Classical spins with Dzyaloshinskii–Moriya terms on the square bilayer, with J₁, D₁ and J₁′

The infinite square bilayer consists of the integer points (x, y, z) with z = 0 or 1, with metric R² = x² + y² + z². Each site has a classical unit vector S in three dimensions, and each pair of class 1 has the energy J₁ S·S′ + D₁ n·(S×S′) and each pair of class 1′ has the energy J₁′ S·S′. For the separation (x, y, z) from S to S′, n is the shortest integer vector along it.

class | R² | example | pairs per site
1 | 1 | (0,0,0) to (1,0,0), Δz = 0 | 2
1′ | 1 | (0,0,0) to (0,0,1), Δz = ±1 | 1/2

Bound the ground-state energy per site, E₀, for (J₁, D₁, J₁′) = (−1, −5, 2), (3, −1, 2), (−2, 1, −2) and (4, 1, −1).

Decimal bounds are rounded outwards (lower ones down, upper ones up). Gaps come from the printed bounds.

The Luttinger–Tisza method relaxes |S| = 1 on every site to ⟨|S|²⟩ = 1 on average. The energy is then a quadratic form in Fourier modes, so E₀ ≥ min λ(k), where λ is the lowest eigenvalue of Λ = ½ Σ M e^(ik·r), summed over the separations r from one sublattice to another, with M the matrix of a bond S·MS′. Here k·r = ux + vy, and the sublattices are those of (0,0,0) and (0,0,1). The nonzero upper entries are
Λ(1x,1x) = Λ(1y,1y) = Λ(1z,1z) = Λ(2x,2x) = Λ(2y,2y) = Λ(2z,2z) = J₁(cos u + cos v)
Λ(1x,1z) = Λ(2x,2z) = −D₁ i sin v
Λ(1x,2x) = Λ(1y,2y) = Λ(1z,2z) = (1/2)J₁′
Λ(1y,1z) = Λ(2y,2z) = D₁ i sin u

Symmetric points of the zone, with some exact eigenvalues, are:
k₁ = (0°, 0°): (4J₁ − J₁′)/2 (×3), (4J₁ + J₁′)/2 (×3)
k₂ = (180°, 0°): −J₁′/2 (×3), J₁′/2 (×3)
k₃ = (180°, 180°): (−4J₁ − J₁′)/2 (×3), (J₁′ − 4J₁)/2 (×3)

For (−1, −5, 2), the largest singular value of M is √26 in class 1 and 2 in class 1′, so term by term E₀ ≥ −2·√26 − (1/2)·2 ≥ −11.20.
In floating point, λ = −3, −1, 1 at the symmetric points. The least found is −8.3485, at k = (74.2°, 74.2°). A grid of N steps along each reciprocal period misses at most B(2π/N)²/8, where B sums bounds on Λ's second derivatives in those phases. With B = 12, the grids N = 8, 64, 8192 (refined only where needed, in interval arithmetic) have the least λ = −8.0711, −8.3472, −8.34847, and so prove E₀ ≥ −9.00, −8.362, −8.3485, in 0.1 s.
Coplanar spins at azimuth k·r + φ on the site at r (one φ for each sublattice), with k = (74.2°, 74.2°), φ = (0°, 180°), all at polar angle 90° (as whenever none is given), turning right-handedly about (1,1,0) and averaged over a common phase, have energies per site, coupling by coupling, of (−0.54456, −6.80391, −1) and E ≤ −8.3484. So −8.3485 ≤ E₀ ≤ −8.3484. Relative to the size of the upper bound, the gaps were 34% (terms) and 0.0012% (Luttinger–Tisza, all from the grid and rounding).

For (3, −1, 2), the largest singular value of M is √10 in class 1 and 2 in class 1′, so term by term E₀ ≥ −2·√10 − (1/2)·2 ≥ −7.33.
Here λ = 5, −1, −7 at the symmetric points. The least found is −7.1644, at k = (166.7°, 166.7°). With B = 8, the grids N = 8, 64, 8192 have the least λ = −7, −7.1629, −7.1644, and so prove E₀ ≥ −7.62, −7.1726, −7.1645, in 0.2 s.
Coplanar spins with k = (166.7°, 166.7°), φ = (0°, 180°), turning right-handedly about (1,1,0) and averaged over a common phase, have energies (−5.8391, −0.3253, −1) and E ≤ −7.1644. So −7.1645 ≤ E₀ ≤ −7.1644. The gaps were 2.3% (terms) and 0.0014% (Luttinger–Tisza, all from the grid and rounding).

For (−2, 1, −2), the largest singular value of M is √5 in class 1 and 2 in class 1′, so term by term E₀ ≥ −2·√5 − (1/2)·2 ≥ −5.48.
Here λ = −5, −1, 3 at the symmetric points. The least found is −5.2426, at k = (19.5°, 19.5°). With B = 6, the grids N = 8, 64, 8192 have the least λ = −5.1213, −5.24196, −5.2426, and so prove E₀ ≥ −5.59, −5.2492, −5.2427, in 0.2 s.
Coplanar spins with k = (−19.5°, 19.5°), φ = (0°, 0°), turning right-handedly about (1,−1,0) and averaged over a common phase, have energies (−3.77057, −0.47207, −1) and E ≤ −5.2426. So −5.2427 ≤ E₀ ≤ −5.2426. The gaps were 4.5% (terms) and 0.0019% (Luttinger–Tisza, all from the grid and rounding).

For (4, 1, −1), the largest singular value of M is √17 in class 1 and 1 in class 1′, so term by term E₀ ≥ −2·√17 − (1/2)·1 ≥ −8.75.
Here λ = 15/2, −1/2, −17/2 at the symmetric points. The least found is −8.6240, at k = (170°, 170°). With B = 10, the grids N = 8, 64, 8192 have the least λ = −17/2, −8.6222, −8.6240, and so prove E₀ ≥ −9.28, −8.635, −8.6241, in 0.2 s.
Coplanar spins with k = (−170°, 170°), φ = (0°, 0°), turning right-handedly about (1,−1,0) and averaged over a common phase, have energies (−7.87846, −0.24558, −1/2) and E ≤ −8.6240. So −8.6241 ≤ E₀ ≤ −8.6240. The gaps were 1.5% (terms) and 0.0012% (Luttinger–Tisza, all from the grid and rounding).